Random isotopes in a harmonic zincblende lattice: the zero-point energy

Atoms of mass 1 on the infinite zincblende lattice (the diamond net, with A and B sites alternating) have one displacement x each. An A site (1/2 of all) has 4 neighbours, and a B site has 4 neighbours. A bond costs ½K(x_i − x_j)², with K = 1. Independently, with probability 1/4, each B atom has its mass multiplied by 9.
Bound the quantum ground-state energy per atom, e, with ħ = 1.

Bounds and ranges, including those in percent, are rounded outwards (lower ends down, upper ends up). Gaps and other percentages come from the printed bounds.

Let ξ = 1 or 1/9 be the factor on a B atom's inverse mass, so that ξ_k = ⟨ξᵏ⟩ = 7/9, 61/81, 547/729, 4921/6561. With D the force-constant matrix in mass-weighted coordinates, e = ½ tr √D per atom. This is 0.9617544 to 0.9618074 if every ξ = 1, and 0.6477540 to 0.6477800 if every ξ = 1/9. It is jointly concave in the ξ's and, as a trace norm, jointly convex in their square roots. By Jensen's inequality, the uniform crystal with ξ = 7/9 gives e ≤ 0.905169, and that with ξ = 25/36 = ⟨√ξ⟩² gives e ≥ 0.881910. With Φ the force constants, D has the spectrum of D′ = √Φ M⁻¹ √Φ, which is linear in the ξ's. Raising one ξ lowers D′^(−1/2), and with it the slope of e in any other, so e is also concave in the probability. Two pure domains thus give e ≥ 3/4 × 0.9617544 + 1/4 × 0.6477540 ≥ 0.883254.

At most μ₀ = 1 mode per atom can have ω > 0. The moments μ_k = tr Dᵏ per atom are sums over closed walks on the atoms. Staying has the weight 4/m on A and 4/m on B, and stepping along a bond −K/m. Using one B atom j times brings a factor ξ_j:
μ₁ = 2 + 2ξ₁ = 32/9
μ₂ = 8 + 4ξ₁ + 8ξ₂ = 1388/81
μ₃ = 32 + 24ξ₁ + 24ξ₂ + 32ξ₃ = 67616/729
μ₄ = 128 + 128ξ₁ + 144ξ₂ + 12ξ₁² + 128ξ₃ + 128ξ₄ = 3512156/6561

Now 2e sums ω over the modes, and μ_k sums ω²ᵏ. By Hölder's inequality, e ≤ ½√(μ₀μ₁) ≤ 0.9429 and e ≥ ½√(μ₁³/μ₂) ≥ 0.8098. Polynomials that are nonnegative for ω ≥ 0 and have no odd power beyond ω, summed over the modes, do better:
(ω − 1.5)²(ω − 2.5)²(ω² + 8ω + 19.75) = ω⁶ − 20.75ω⁴ + 238.1875ω² − 480ω + 277.734375 ≥ 0, so 960e ≤ 277.734375μ₀ + 238.1875μ₁ − 20.75μ₂ + μ₃, or e ≤ 0.8978.
ω(ω − 1.5)²(ω − 2.5)²(316ω³ + 2528ω² + 7201ω + 7680) = 316ω⁸ − 5597ω⁶ + 36387.25ω⁴ − 129135.9375ω² + 108000ω ≥ 0, so 216000e ≥ 129135.9375μ₁ − 36387.25μ₂ + 5597μ₃ − 316μ₄, or e ≥ 0.8592.

Such polynomials with n double roots need the moments up to μ_2n, and the best roots are Gauss nodes. The moments are exact, from an expansion in the fluctuations of ξ with the listed number of terms.
n | μ_2n/μ_(2n−1) | terms | e ≥ | e ≤ | gap/upper bound | seconds from n − 1 to n
2 | 5.77 | 53 | 0.860 | 0.895 | 3.9% | 0.002
3 | 6.19 | 257 | 0.8715 | 0.8873 | 1.8% | 0.003
4 | 6.45 | 956 | 0.8769 | 0.8847 | 0.88% | 0.006
5 | 6.63 | 3896 | 0.8803 | 0.8840 | 0.42% | 0.01
6 | 6.77 | 13653 | 0.88189 | 0.88375 | 0.21% | 0.04
8 | 6.98 | 183465 | 0.88299 | 0.88361 | 0.070% | 0.7
10 | 7.13 | 2397601 | 0.883245 | 0.883544 | 0.034% | 14
The moments haven't caught up with the lower bound from uniform crystals, and 0.883254 ≤ e ≤ 0.883544.

The random mixture lies at most 0.033% above two pure domains. At other probabilities, with n = 9 or the domains for the lower bound:
probability | μ₁ | μ₂ | e ≥ | e ≤ | excess over domains
0.1 | 172/45 | 7636/405 | 0.930354 (domains) | 0.930543 | at most 0.021%
0.5 | 28/9 | 1156/81 | 0.80475 (domains) | 0.80514 | at most 0.048%
0.75 | 8/3 | 308/27 | 0.726254 (domains) | 0.726553 | at most 0.042%
0.9 | 2.4 | 436/45 | 0.679154 (domains) | 0.679358 | at most 0.031%